Ground-state bootstrap of an anharmonic well in a magnetic field

A spinless particle of unit mass and charge moves in ℝ³, with ħ = 1, in a uniform field B = 3 along z. H = ½(p − A)² + V, with A = ½B(−y, x, 0) and
  V = 0.5(x² − 2)² + 3(y − x²)² + 0.25z² + 3x²z².
Bound the ground energy E₀ on both sides.

Bounds, including those on trial energies, are rounded outwards (lower ones down, upper ones up). Widths, growth factors and percentages come from the printed numbers, and keep two significant digits.

Expanded,
  H = 0.5p_x² + 0.5p_y² + 0.5p_z² − 1.5xp_y + 1.5yp_x + 3.5x⁴ + 3x²z² − 6x²y − 0.875x² + 4.125y² + 0.25z² + 2.
Means are averaged over the symmetries z → −z; x → −x with complex conjugation. The equations of motion are
  i[H, x] = p_x + 1.5y
  i[H, y] = p_y − 1.5x
  i[H, z] = p_z
  i[H, p_x] = 1.5p_y − 14x³ − 6xz² + 12xy + 1.75x
  i[H, p_y] = −1.5p_x + 6x² − 8.25y
  i[H, p_z] = −6x²z − 0.5z
and stationarity gives
  O = x: ⟨p_x⟩ + 1.5⟨y⟩ = 0
  O = p_y: −1.5⟨p_x⟩ + 6⟨x²⟩ − 8.25⟨y⟩ = 0
  O = xy: ⟨xp_y⟩ + ⟨yp_x⟩ − 1.5⟨x²⟩ + 1.5⟨y²⟩ = 0
  O = xp_x: ⟨p_x²⟩ + 1.5⟨xp_y⟩ + 1.5⟨yp_x⟩ − 14⟨x⁴⟩ − 6⟨x²z²⟩ + 12⟨x²y⟩ + 1.75⟨x²⟩ = 0
  O = yp_y: ⟨p_y²⟩ − 1.5⟨xp_y⟩ − 1.5⟨yp_x⟩ + 6⟨x²y⟩ − 8.25⟨y²⟩ = 0
No operator lowers the ground energy, so ⟨O†[H, O]⟩ ≥ 0:
  O = x − iy: −⟨xp_y⟩ + ⟨yp_x⟩ + 1.5⟨x²⟩ + 1.5⟨y²⟩ + 1 ≥ 0
  O = p_x + ip_y: −1.5⟨p_x²⟩ − 1.5⟨p_y²⟩ + 14⟨x³p_y⟩ + 6⟨xz²p_y⟩ + 6⟨x²p_x⟩ − 12⟨xyp_y⟩ − 1.75⟨xp_y⟩ − 8.25⟨yp_x⟩ + 21⟨x²⟩ + 3⟨z²⟩ − 6⟨y⟩ + 3.25 ≥ 0
  O = p_x − ip_y: 1.5⟨p_x²⟩ + 1.5⟨p_y²⟩ − 14⟨x³p_y⟩ − 6⟨xz²p_y⟩ − 6⟨x²p_x⟩ + 12⟨xyp_y⟩ + 1.75⟨xp_y⟩ + 8.25⟨yp_x⟩ + 21⟨x²⟩ + 3⟨z²⟩ − 6⟨y⟩ + 3.25 ≥ 0
  O = p_x − ix: −⟨p_x²⟩ + 1.5⟨xp_y⟩ − 1.5⟨yp_x⟩ − 14⟨x⁴⟩ − 6⟨x²z²⟩ + 12⟨x²y⟩ + 22.75⟨x²⟩ + 3⟨z²⟩ − 6⟨y⟩ − 0.375 ≥ 0
  O = p_z − iz: −⟨p_z²⟩ − 6⟨x²z²⟩ + 3⟨x²⟩ − 0.5⟨z²⟩ + 0.75 ≥ 0
Products of x and p are Weyl-ordered.

The lowest Landau level and V ≥ 0 give E₀ ≥ 1.5. With mixed moments, H equals 2.1 + 3x²z² + Σ v†Gv, where the positive pivots of G's Gaussian elimination show that it is a sum of squares:
  v = (ip_y, p_x, y, x², ix, 1), G = [0.5, 0.374, 1.36, −0.797, −0.75, 0; 0.374, 0.5, 0.75, 0, −0.616, 0; 1.36, 0.75, 4.125, −3, −1.97, 0; −0.797, 0, −3, 3.5, 1.05, −1.01; −0.75, −0.616, −1.97, 1.05, 1.145, 0; 0, 0, 0, −1.01, 0, 2.216], pivots ≈ 0.50, 0.22, 0.10, 0.50, 0.0061, 0.14
    v†Gv = 0.5p_x² + 0.5p_y² − 1.5xp_y + 1.5yp_x + 3.5x⁴ − 6x²y − 0.875x² + 4.125y² + 0.24
  v = (ip_z, z), G = [0.5, 0.34; 0.34, 0.25], pivots ≈ 0.50, 0.019
    v†Gv = 0.5p_z² + 0.25z² − 0.34
So E₀ ≥ 2.1.

By themselves, squares O†O with O above weight 2 add nothing, since their leading terms can't cancel. They count in the rows that impose both ⟨O†O⟩ ≥ 0 and ⟨O†[H, O]⟩ ≥ 0. The weights are 1 for x and z and 2 for y and each momentum. The table has the least and greatest ⟨H⟩ that the constraints allow, for all O up to a weight, from exactly checked semidefinite duals. The width between them is relative to E₀ − min V ≈ 4.65.

constraints | free moments | lower | upper | width | seconds
squares only | 18 | 2.31 | none | — | 0.2
both, weight 2 | 10 | 2.31 | 6.56 | 0.91 | 0.2
both, weight 3 | 30 | 4.613 | 5.12 | 0.11 | 0.5
both, weight 4 | 65 | 4.6497 | 4.6596 | 0.0021 | 3
both, weight 5 | 139 | 4.650755 | 4.65099 | 5.1×10⁻⁵ | 27
both, weight 6 | 239 | 4.6507890 | 4.65079015 | 2.5×10⁻⁷ | 250

A trial state with 34 oscillator states a mode gives E₀ ≤ 4.6507925. With constraints left out at weight 4, each bound's distance from the opposite end of the best interval, [4.6507890, 4.65079015], grows by the factor in brackets:

restriction | lower | upper
momenta appear in no product | 4.49 (×150) | 5.99 (×150)
no product of two momenta | 4.6440 (×6.2) | 4.740 (×10)
no O above weight 2 mixes variables | 4.16 (×450) | 6.10 (×160)
⟨O†[H, O]⟩ ≥ 0 only to weight 3, stationarity kept | 4.616 (×32) | 5.09 (×50)
⟨O†O⟩ only to weight 3 | 4.631 (×18) | 4.743 (×10)

With ⟨H⟩ at most the trial state's energy, the constraints bound other means, beside uncertified values.

mean of | certified at weight 4 | an optimum with squares only
L = xp_y − yp_x | [0.359, 0.373] | 8.55
x² + y² | [0.6400, 0.6487] | 6.20
y | [0.3173, 0.3227] | 2.01
x² − y² | [−0.0068, −0.0023] | −2.17
(x² + y²)² | [1.000, 1.036] | not fixed

The trial states (x + iy)ᵐ exp(−(x² + y²)/4v − z²/1.48) have energies
  m = 0: 0.25/v + 35969/14800 + 4.36v + 10.5v² ≤ 4.945 at v = 0.18
  m = 1: 0.5/v + 13769/14800 + 8.72v + 31.5v² ≤ 6.257 at v = 0.16
At B = 0, weight 4 and a trial state put the ground energy in [4.15090, 4.15190], so the diamagnetic shift is in [0.49888, 0.49990]. Keeping the zero-field state adds B²⟨x² + y²⟩/8 ≈ 0.861, which is 72% above the shift's upper bound. In other fields, at weight 4:

B | E₀ | ⟨xp_y − yp_x⟩
1.5 | [4.2861, 4.2956] | [0.191, 0.204]
4.5 | [5.162, 5.174] | [0.520, 0.591]
6 | [5.762, 5.777] | [0.70, 0.88]